An exciton in a spherical nanocrystal with an ionized acceptor

An electron (1) and a hole (2) have the mass ratio m₂/m₁ = 1.5. In excitonic units, without image forces, H = −0.3∇₁² − 0.2∇₂² + 2/r₁ − 2/r₂ − 1/r₁₂, in the continuum ball r < 1, with ψ = 0 at its wall. Enclose E, the lowest L = 0 level.

Bounds are rounded outwards (lower ones, floors and orbital energies down, and upper ones and Ritz values up). Gaps and differences come from the printed numbers.

With T₁ and T₂ the kinetic terms, 0.4T₁ + 0.02T₂ − 1/r₁₂ is hydrogen-like with 1/μ = 0.248, so it's at least −μ/2 ≥ −2.02. The rest, with 0.6T₁ and 0.98T₂, has independent particles. Their orbitals, bounded by local energies and named as in hydrogen, put floors under the first levels. The last column is an estimate from above, from the largest basis below.
level | orbitals | their energies | floor | Ritz value
1 | 1s 1s | 5.91, −5.08 | −1.19 | 0.38
2 | 2p 2p | 7.15, −0.02 | 5.11 | 6.80
3 | 1s 2s | 5.91, 1.25 | 5.14 | 7.98
4 | 2s 1s | 12.72, −5.08 | 5.62 | 10.37
5 | 3d 3d | 9.17, 3.15 | 10.30 | 14.33
Given a floor ρ under level 2, Temple's inequality is E ≥ ⟨H⟩ − variance/(ρ − ⟨H⟩) for ⟨H⟩ < ρ. Lehmann's method optimizes it, and can use any later floor that exceeds the previous level's Ritz value, as at level 2.

Let x₁, x₂ and x₁₂ be the distances in units of the radius. Trial functions are (1 − x₁)(1 − x₂) times a polynomial Q in them.
Q = 1 has, in the unit ball, ⟨−½∇₁²⟩ = 5, ⟨−½∇₂²⟩ = 5, ⟨1/x₁⟩ = 5/2, ⟨1/x₂⟩ = 5/2 and ⟨1/x₁₂⟩ = 25/14. In H these count 0.6, 0.4, 2, −2 and −1 times. So ⟨H⟩ ≈ 3.000 + 2.000 + 5.000 − 5.000 − 1.786, and E ≤ 3.22. With variance 36.35, Temple subtracts 36.35/1.896: E ≥ −16.0, which is weaker than level 1's floor.
Q = −2 − x₁ + 3x₂ has ⟨−½∇₁²⟩ = 103/19, ⟨−½∇₂²⟩ = 167/19, ⟨1/x₁⟩ = 41/19, ⟨1/x₂⟩ = 73/19 and ⟨1/x₁₂⟩ = 1211/627. So ⟨H⟩ ≈ 3.253 + 3.516 + 4.316 − 7.684 − 1.931, and E ≤ 1.47. With variance 30.44, Temple subtracts 30.44/3.64: E ≥ −6.90, which is weaker than level 1's floor.
Q = −4 − 5x₁ + 11x₂ + x₁₂ + 2x₁² + 3x₁x₂ − 8x₂² + x₁x₁₂ − x₁₂² has ⟨−½∇₁²⟩ ≈ 5.16796, ⟨−½∇₂²⟩ ≈ 11.2021, ⟨1/x₁⟩ = 332507/151250, ⟨1/x₂⟩ ≈ 4.62709 and ⟨1/x₁₂⟩ ≈ 2.07245. So ⟨H⟩ ≈ 3.101 + 4.481 + 4.397 − 9.254 − 2.072, and E ≤ 0.66. With variance 13.164, Temple subtracts 13.164/4.457: E ≥ −2.31, which is weaker than level 1's floor.

All Q up to a given degree, with gaps relative to ⟨1/r₁₂⟩ ≈ 2.09:
degree | functions | level whose floor is used | Lehmann lower | Ritz upper | relative gap | seconds, given the integrals
0 | 1 | 2 | −16 | 3.3 | 9.2 | 0.01
1 | 4 | 2 | −3.7 | 1.5 | 2.5 | 0.007
2 | 10 | 2 | −1.5 | 0.61 | 1.0 | 0.007
3 | 20 | 2 | −0.13 | 0.405 | 0.26 | 0.008
4 | 35 | 2 | 0.315 | 0.3754 | 0.029 | 0.008
5 | 56 | 2 | 0.3676 | 0.37282 | 0.0025 | 0.01
7 | 120 | 2 | 0.372608 | 0.3726488 | 2.0e-5 | 0.02
9 | 220 | 2 | 0.3726412 | 0.3726482 | 3.3e-6 | 0.04
The first of these printed bounds to beat the floor −1.19 is at degree 3.

At degree 5, keeping only some powers of x₁₂, with the best Ritz value standing for E:
powers | functions | Lehmann | Ritz | E − Lehmann | Ritz − E
0 only | 21 | 0.17 | 0.431 | 0.20 | 0.058
0, 2, 4 | 34 | 0.20 | 0.385 | 0.17 | 0.012
0, 1 | 36 | 0.330 | 0.3764 | 0.043 | 0.0038

The best function's kinetic energies are 3.189 and 5.417, and the central charge contributes 4.192 and −10.34 (uncertified). As the radius varies:
radius | lower | upper
0.6 | 8.3046 | 8.3047
0.8 | 2.8809 | 2.8810
1 | 0.3726 | 0.3727
1.2 | −1.0133 | −1.0132
So E changes sign between 1 and 1.2.